The lowest S° level of four bosons on a centre of charge 12, from its neighbours in Z

Four identical spinless bosons of unit mass and charge −1 move around a fixed charge Z = 12. In the continuum and in atomic units, H = Σᵢ(pᵢ²/2 − 12/rᵢ) + Σᵢ<ⱼ 1/rᵢⱼ. The sector S° has L = 0 and odd parity, with multiplets at E₁ ≤ E₂ ≤ …. Separate calculations give lower bounds on E₁ for two other values of the attracting charge Z, and for each a trial state with kinetic energy at most T, ⟨Σ1/rᵢ⟩ at least A and repulsion at most B:
Z | E₁ ≥ | T | A | B
10 | −65.6040 | 65.5929 | 13.6283 | 5.0980
18 | −220.2047 | 220.1744 | 25.0170 | 9.9584
What do these prove about E₁ at Z = 12, with no new integrals?

Bounds are rounded outwards (lower ones down, upper ones up), with square roots rounded up and E₁/Z² down. Gaps come from the printed bounds.

E₁ is a minimum over states, so each row gives an upper bound T − 12A + B. Shrinking all lengths by s makes that s²T − s(12A − B), whose least value is −(12A − B)²/(4T).
From Z = 10: 12A − B = 158.4416, so E₁ ≤ −92.8487 as it stands, and E₁ ≤ −95.6800 at s ≈ 1.2078.
From Z = 18: 12A − B = 290.2456, so E₁ ≤ −70.0712 as it stands, and E₁ ≤ −95.6542 at s ≈ 0.6591.

Without repulsion the sector begins with 1s2p3p4p and 1s2p3d4d at −102.5, so E₁ ≥ −(205/288)Z² ≥ −102.5. Gaps below are measured from −95.6800, relative to the 6.8200 between these two.

1. In lengths 1/Z, H/Z² has a unit attracting charge and a positive repulsion of strength 1/Z. So E₁/Z² can only rise as Z falls, and E₁ ≥ (2/3)² × (−220.2047) ≥ −97.8688, a gap of 32%.
2. A minimum of linear functions of Z is concave, and lies above its chords. As 12 = (3/4)·10 + (1/4)·18, E₁ ≥ (3/4)(−65.6040) + (1/4)(−220.2047) ≥ −104.2542, a gap of 126%. Even −(205/288)Z² alone would lose (205/288) × 2 × 6 = 8.54 to this chord, against the 8.57 lost here.
3. Likewise E₁/Z² is concave in 1/Z. As 1/12 = (5/8)/10 + (3/8)/18, E₁ ≥ 144[(5/8)(−0.6560400) + (3/8)(−0.6796442)] ≥ −95.7444, a gap of 0.94%.
4. By the dilation above, √(−E₁) is a maximum of the linear functions (ZA − B)/(2√T), so it's convex in Z. Then √(−E₁) ≤ (3/4) × 8.099630 + (1/4) × 14.839296, and E₁ ≥ −95.7374, a gap of 0.84%.
5. Its slope never exceeds the limit √(205/288), so Z = 10 alone gives √(−E₁) ≤ 8.099630 + 2 × 0.843686, and E₁ ≥ −95.7855, a gap of 1.5%.

Thus −95.7374 ≤ E₁ ≤ −95.6800, by step 4. Uncertified, an interpolation of separate variational energies at Z = 4, 6, 10 and 18 gives E₁ ≈ −95.6968, and step 4 with those energies as inputs gives −95.7223. So of the gap of 0.0574, about 0.0168 is in the borrowed trial state, 0.0255 in the chord and 0.0151 in the given lower bounds.